The Ising ferromagnet in a field on a three-dimensional net with coordination 2 and 5, from its Lee–Yang zeros

The infinite net has sites A, B and C in each cell (r₁,r₂,r₃). The bonds are A–A(1,0,0), A–B(0,−1,0), A–C, A–C(0,0,−1), B–C, C–C(1,0,0) and their translates, where a bare letter means cell 0. Relative to all spins up, each bond of unlike spins has weight u = e^(−2βJ) = 2/3, and each down spin z = e^(−2βh) = 1/3. Bound p = lim (ln Z)/N per site.

Bounds are rounded outwards (lower ones down, upper ones up), and the table's gaps come from the printed numbers.

By Lee and Yang all zeros lie at z = e^(iθ), so p is the mean of g(x) = ½ ln(4/9 + (1/3)x) over x = 2 − 2cos θ in [0, 4], and g's derivatives alternate in sign. The cluster expansion p = Σ bₖzᵏ gives cₖ = ⟨cos kθ⟩ = −k bₖ, and then ⟨x⟩ = 2 − 2c₁, ⟨x²⟩ = 6 − 8c₁ + 2c₂, and so on.

A cell has one site of coordination 2 and two sites of coordination 5, six bonds, no triangles and two four-rings. Expanding the density of down spins on Weitz's tree of self-avoiding walks gives, per cell of three sites:
3b₁ = u² + 2u⁵, so c₁ = −172/729
3b₂ = −(1/2)u⁴ + 2u⁵ − 2u⁷ + 4u⁸ − 5u¹⁰, so c₂ ≈ −0.07795
3b₃ = (1/3)u⁶ − 2u⁷ + 9u⁸ + 2u⁹ − 20u¹⁰ + 12u¹¹ + 11u¹² − 32u¹³ + (62/3)u¹⁵, so c₃ ≈ −0.07485
3b₄ = (15/4)u⁸ + 2u⁹ − 23u¹⁰ + 42u¹¹ + 38u¹² − 158u¹³ + 19u¹⁴ + 186u¹⁵ − 170u¹⁶ − 72u¹⁷ + 236u¹⁸ − (209/2)u²⁰, so c₄ ≈ −0.06974
3b₅ = −(39/5)u¹⁰ + 42u¹¹ + 45u¹² − 252u¹³ + 136u¹⁴ + 544u¹⁵ − 1041u¹⁶ − 386u¹⁷ + 2035u¹⁸ − 646u¹⁹ − 1672u²⁰ + 1852u²¹ + 505u²² − 1744u²³ + (2952/5)u²⁵, so c₅ ≈ −0.03892
3b₆ = 12u¹¹ + (149/6)u¹² − 162u¹³ + 235u¹⁴ + (2210/3)u¹⁵ − (4395/2)u¹⁶ − 500u¹⁷ + 6351u¹⁸ − 5352u¹⁹ − 8335u²⁰ + (52324/3)u²¹ + 2160u²² − 23296u²³ + (63533/6)u²⁴ + 14800u²⁵ − 18288u²⁶ − 3680u²⁷ + 13040u²⁸ − (10739/3)u³⁰, so c₆ ≈ −0.04003
The next cₖ are about −0.0164, −0.0115, 0.000962, 0.00709.

For k = 0, 1, …, the moments mₖ = ⟨xᵏ⟩ begin 1, 1802/729, 1369634/177147, then about 26.2925, 93.1184, 337.807. The means of (4 − x)xᵏ begin 1114/729, 381910/177147, then about 4.63396, 12.0517, 34.6663. These means, and the rules and series below, use the unrounded cₖ.

A Gauss, Radau or Lobatto rule replaces the spectrum by a few weighted nodes with the same moments up to order K, fixing none, one or both ends of x's range as nodes. The others are the roots of a polynomial that is orthogonal under the weight which vanishes at those ends. The rule integrates a Hermite interpolant of g, whose remainder has one sign, so rules with a node at 0 give lower bounds and the others upper bounds.
K = 1: Lobatto gives (557/1458) g(0) + (901/1458) g(4) ≈ −0.1549 + 0.1778, so p ≥ 0.022.
   Gauss gives g(1802/729), so p ≤ 0.119.
K = 2: Radau gives 0.2097 g(0) + 0.7903 g(3.128) ≈ −0.0850 + 0.1568, so p ≥ 0.071.
   Radau gives 0.5902 g(1.411) + 0.4098 g(4) ≈ −0.026 + 0.118, so p ≤ 0.092.
K = 3: Lobatto gives 0.1312794 g(0) + 0.5419992 g(2.14944) + 0.3267214 g(4) ≈ −0.0532 + 0.0404 + 0.0940, so p ≥ 0.0812.
   Gauss, from the roots of x² − 4.42872x + 3.21565, gives 0.40089 g(0.91523) + 0.59911 g(3.5135) ≈ −0.05779 + 0.14370, so p ≤ 0.0860.
K = 4: Radau, from the roots of x² − 5.1580x + 5.4966, gives 0.0870261 g(0) + 0.401887 g(1.5045) + 0.511087 g(3.6535) ≈ −0.0353 − 0.0112 + 0.1299, so p ≥ 0.0834.
   Radau, from the roots of x² − 3.462763x + 1.852856, gives 0.29742 g(0.6614) + 0.446454 g(2.80135) + 0.256122 g(4) ≈ −0.060689 + 0.071611 + 0.073682, so p ≤ 0.0847.

Gaps are relative to the last row's midpoint, p ≈ 0.0842, and K = 9 is skipped.
K | p ≥ | p ≤ | gap/p
5 | 0.08395 | 0.08428 | 0.39%
6 | 0.084103 | 0.084191 | 0.10%
7 | 0.084143 | 0.084168 | 0.030%
8 | 0.0841543 | 0.0841612 | 0.0082%
10 | 0.08415836 | 0.08415894 | 0.00069%
These rules and 10 exact moments took 3 s. The cluster expansion begins with about 0.07865 + 0.004330 + 0.0009241 + 0.0002152 ≈ 0.08412. Over a range of z, K = 8 gives:
z | p ≥ | p ≤
1/10 | 0.024010 | 0.024011
1/4 | 0.061887 | 0.061889
1/3 | 0.084154 | 0.084162
1/2 | 0.13214 | 0.13236
3/4 | 0.2138 | 0.2193
9/10 | 0.261 | 0.284

The magnetization is M = ⟨(8/9)/(4/9 + (1/3)x)⟩. That function's derivatives have the opposite signs, so the K = 10 rules swap sides and give 0.817666 ≤ M ≤ 0.817679. Using only |cₖ| ≤ 1 beyond order 10 would leave a gap of 1.5×10⁻⁶ in p, 2.6 times the one in the row K = 10.